The saturation field of a spin-½ Heisenberg strip with three sites and three triangles per cell

Each cell n ∈ ℤ has spins aₙ, bₙ and cₙ of length ½ (ħ = 1), and

H = H₀ − h Sᶻ_total, with H₀ = Σₙ [aₙ·bₙ − aₙ·cₙ − cₙ·aₙ₊₁ + aₙ·aₙ₊₁ + bₙ·cₙ + cₙ·bₙ₊₁].

Bracket h_sat, the least h at which the polarized state is a ground state.

Bounds are rounded outwards (lower ones down, upper ones up), but values after ≈ are rounded to the nearest.

The polarized state has ⟨H₀⟩ = 4 × 1/4 − 2 × 1/4 = 0.5 per cell. A magnon (one spin lowered by a step) of momentum k costs an eigenvalue of h + T, where the Hermitian matrix T has

T_aa = −0.5 + cos k, T_bb = −1.5, T_cc = 0, T_ab = 0.5, T_ac = −0.5 (1 + e^(−ik)), T_bc = 0.5 (1 + e^(−ik)).

With u = cos k, det(h + T) = h³ + uh² − 2h² − 2.5uh − 0.5h − 0.5u² + 0.5. This is h(h² − h − 3) at k = 0 and h(h − 1)(h − 2) at k = π. Over all k, the largest root in h occurs at k = 0. Below it a magnon lowers the energy, so h_sat ≥ h₁ = (1 + √13)/2 ≈ 2.302776.

For each spin let ν = ½ − Sᶻ and β = S⁺. Then, summing the quadratic form over sites, H = const + β†(h + T)β + V, with

V = Σₙ [ν(aₙ)ν(bₙ) − ν(aₙ)ν(cₙ) − ν(cₙ)ν(aₙ₊₁) + ν(aₙ)ν(aₙ₊₁) + ν(bₙ)ν(cₙ) + ν(cₙ)ν(bₙ₊₁)].

Magnons attract through ν(aₙ)ν(cₙ) and ν(cₙ)ν(aₙ₊₁), so h₁ might not suffice.

From above, H is the sum of the translates of

K = (1/2) (a₁·b₁ + a₂·b₂) − a₁·c₁ − c₁·a₂ + a₁·a₂ + b₁·c₁ + c₁·b₂ − h[(1/2) (aᶻ₁ + aᶻ₂ + bᶻ₁ + bᶻ₂) + cᶻ₁],

whose polarized state lies below all its states with 1, 2, 3 and 4 magnons beyond h ≈ 2.30278, 2.000, 1.400 and 0.600 respectively (no larger number needs more than the highest of these), so h_sat ≤ 2.30278.

So 2.30277 ≤ h_sat ≤ 2.30278, which is within 0.00001 of h₁.

With coupling g on aₙ·bₙ + aₙ·aₙ₊₁ + bₙ·cₙ + cₙ·bₙ₊₁, the cluster c₁…c₃ confirms each h₁ as h_sat to 0.00001:

g | h₁ | reached at
0.25 | (−5 + √91)/8 ≈ 0.5674 | k = 0
0.5 | (−1 + √31)/4 ≈ 1.1419 | k = 0
1.5 | (5 + √79)/4 ≈ 3.4720 | k = 0
2 | 2 + √7 ≈ 4.6458 | k = 0
3 | (11 + √13)/2 ≈ 7.3028 | k = π